Band minimum with Rashba spin–orbit coupling, in a hexagonal lattice with plane group p31m

A spin-½ particle in the infinite plane has H = p² + 1.5 p₁σy − 1.5 p₂σx + V, where p₁ and p₂ are the components of −i∇ along ∇x and across it (on the side of ∇y), and

V = 0.4 C₁ + 0.1 C₂
C₁ = cos x + cos y + cos(x − y)
C₂ = sin(3x − 2y) + sin(3x − y) − sin(2x − 3y) − sin(2x + y) − sin(x − 3y) − sin(x + 2y)

The coordinates are the phases bᵢ·r of the cell's reciprocal basis, so ∇² = ∂x² + ∂x∂y + ∂y², with energies in units of ħ²b₁²/2m. Reciprocal vectors G = (h, j) have integer entries, and |G|² = h² + hj + j². Bound its least energy E₁ over all Bloch vectors.

Bounds are rounded outwards (lower ones down, upper ones up), and squared distances are rounded up. Percentages come from the printed numbers.

Term by term V ≥ −(0.4×3 + 0.1×6) = −1.8, and subdividing the cell proves V ≥ v = −0.601. First bound E₀, the least energy of p² + V, whose eigenfunction is positive and so fully symmetric.

function | t = p² | mean square
f₁ = 1 | 0 | 1
f₂ = cos x + cos y + cos(x − y) | 1 | 3/2
f₃ = cos(2x − y) + cos(x − 2y) + cos(x + y) | 3 | 3/2
f₄ = sin(2x − y) − sin(x − 2y) − sin(x + y) | 3 | 3/2
f₅ = cos 2x + cos 2y + cos(2x − 2y) | 4 | 3/2
f₆ = sin(3x − 2y) + sin(3x − y) − sin(2x − 3y) − sin(2x + y) − sin(x − 3y) − sin(x + 2y) | 7 | 3
f₇ = sin(4x − 2y) − sin(2x − 4y) − sin(2x + 2y) | 12 | 3/2
f₈ = sin(4x − 3y) + sin(4x − y) − sin(3x − 4y) − sin(3x + y) − sin(x − 4y) − sin(x + 3y) | 13 | 3

C₁f₁ = f₂
C₂f₁ = f₆
Vf₁ = 0.4 f₂ + 0.1 f₆
C₁f₂ = (3/2) f₁ + f₂ + f₃ + (1/2) f₅
C₂f₂ = f₄ + (1/2) f₆ + f₇ + (1/2) f₈
Vf₂ = 0.6 f₁ + 0.4 f₂ + 0.4 f₃ + 0.1 f₄ + 0.2 f₅ + 0.05 f₆ + 0.1 f₇ + 0.05 f₈

Orthogonal to f₁ and f₂, p² + V ≥ t + v ≥ 3 − 0.601 = 2.399. So E = −0.165 is a lower bound if the Schur complement of p² + V − E on f₁ and f₂ is nonnegative. Each other function lowers that by at most the product of its couplings over t + v − E, which leaves [[a, b], [b, c]], with
a = 0.165 − 0.03/6.564 ≥ 0.1604
c = 2.3475 − 0.255/2.564 − 0.06/3.564 − 0.0075/6.564 − 0.015/11.564 − 0.0075/12.564 ≥ 2.2281
|b| = |0.6 − 0.015/6.564| ≤ 0.5978
As a > 0 and ac ≥ b², E₀ ≥ −0.165. From above, f₁ + u f₂ has energy (1.2 u + 2.1 u²)/(1 + 1.5 u²), and u = −0.26 gives E₀ ≤ −0.154. More functions give −0.1630 ≤ E₀ ≤ −0.1629.

Without V the least energy is min [p² − 1.5 |p|] = −0.5625, so E₁ ≥ −1.164. Multiplying the minimizing spinor plane wave by that eigenfunction gives E₁ ≤ E₀ − 0.5625 ≤ −0.725. Completing squares, H = (p₁ + 0.75σy)² + (p₂ − 0.75σx)² − 1.125 + V. A gauge field, even a matrix one, can't bring the kinetic energy below that of the spinor's modulus, so this diamagnetic inequality gives E₁ ≥ E₀ − 1.125 ≥ −1.288. Or give a share s of p² to the spin terms and the rest to V, and add the two parts' least energies. These rows include the best of s = 0.1, 0.2, …, 0.9:

s | spin part ≥ | lattice part ≥ | E₁ ≥
0.7 | −0.804 | −0.294 | −1.098
0.9 | −0.625 | −0.400 | −1.025

V's symmetries, with the spin turned to match, and time reversal leave 1/12 of the zone, a triangle with corners Γ = (0, 0), M = (1/2, 0) and K = (1/3, 1/3). Keep 146 spinor waves, and use H ≥ p² − 1.5 |p| − 0.601 on the rest, with |p| ≥ |G| − max |k|, in a Schur complement at energy 0.4, to get a lower matrix. Cut the domain into cells, and let μ be the lower matrix's least eigenvalue at k, which is at most the lowest band there. For any point c, μ − |k − c|² is concave in k, so its least value at the corners bounds the whole cell. With rounded entries, eight triangles give E₁ ≥ −0.867:

corners | μ there | c | squared distance to c | least difference
Γ, (1/8, 0), (1/12, 1/12) | −0.837, −0.857, −0.858 | (0.1, 0.05) | 0.018, 0.002, 0.001 | −0.859
(1/12, 1/12), (1/6, 1/24), (1/6, 1/6) | −0.858, −0.861, −0.858 | (0.15, 0.1) | 0.006, 0.003, 0.006 | −0.864
(1/8, 0), (1/4, 0), (1/12, 1/12) | −0.857, −0.860, −0.858 | (0.17, 0.04) | 0.006, 0.005, 0.006 | −0.865
(1/6, 1/24), (1/4, 0), (1/6, 1/6) | −0.861, −0.860, −0.858 | (0.2, 0.08) | 0.004, 0.005, 0.006 | −0.865
(1/6, 1/6), (1/3, 1/12), K | −0.858, −0.846, −0.823 | (0.22, 0.22) | 0.009, 0.017, 0.039 | −0.867
(1/4, 0), (1/3, 1/12), (1/6, 1/6) | −0.860, −0.846, −0.858 | (0.21, 0.08) | 0.005, 0.016, 0.006 | −0.865
(1/4, 0), M, (1/3, 1/12) | −0.860, −0.818, −0.846 | (0.29, 0) | 0.002, 0.045, 0.013 | −0.863
(1/3, 1/12), M, K | −0.846, −0.818, −0.823 | (0.33, 0.16) | 0.006, 0.028, 0.031 | −0.854

Ritz's value at (1/8, 1/8), found by the bisection below, gives E₁ ≤ −0.860532. The slack is the distance to the best upper bound, as a share of E₀ − E₁ ≈ 0.698. Now bisect the worst cell repeatedly, each half keeping its parent's bound if that is better. Here the corner values and distances aren't rounded.

method | E₁ ≥ | slack | time
diamagnetic | −1.288 | 61% | –
sharing, s = 0.9 | −1.025 | 24% | –
one triangle | −0.914 | 7.7% | 26 ms
eight triangles | −0.8649 | 0.63% | 0.3 s
30 triangles | −0.86093 | 0.057% | 1.1 s
120 triangles | −0.860546 | 0.0020% | 4.2 s

So −0.860546 ≤ E₁ ≤ −0.860532. At Γ the band is at least −0.837, so the minimum isn't there. The spin terms gain between 1.24 and 1.25 times what they do without V. At other couplings:

spin–orbit terms times | E₀ − E₁ | without V | a near-best k
0.5 | [0.199, 0.200] | 0.141 | (0.33, 0.33)
1 | [0.697, 0.698] | 0.563 | (0.13, 0.13)
1.5 | [1.455, 1.456] | 1.266 | (0.13, 0.06)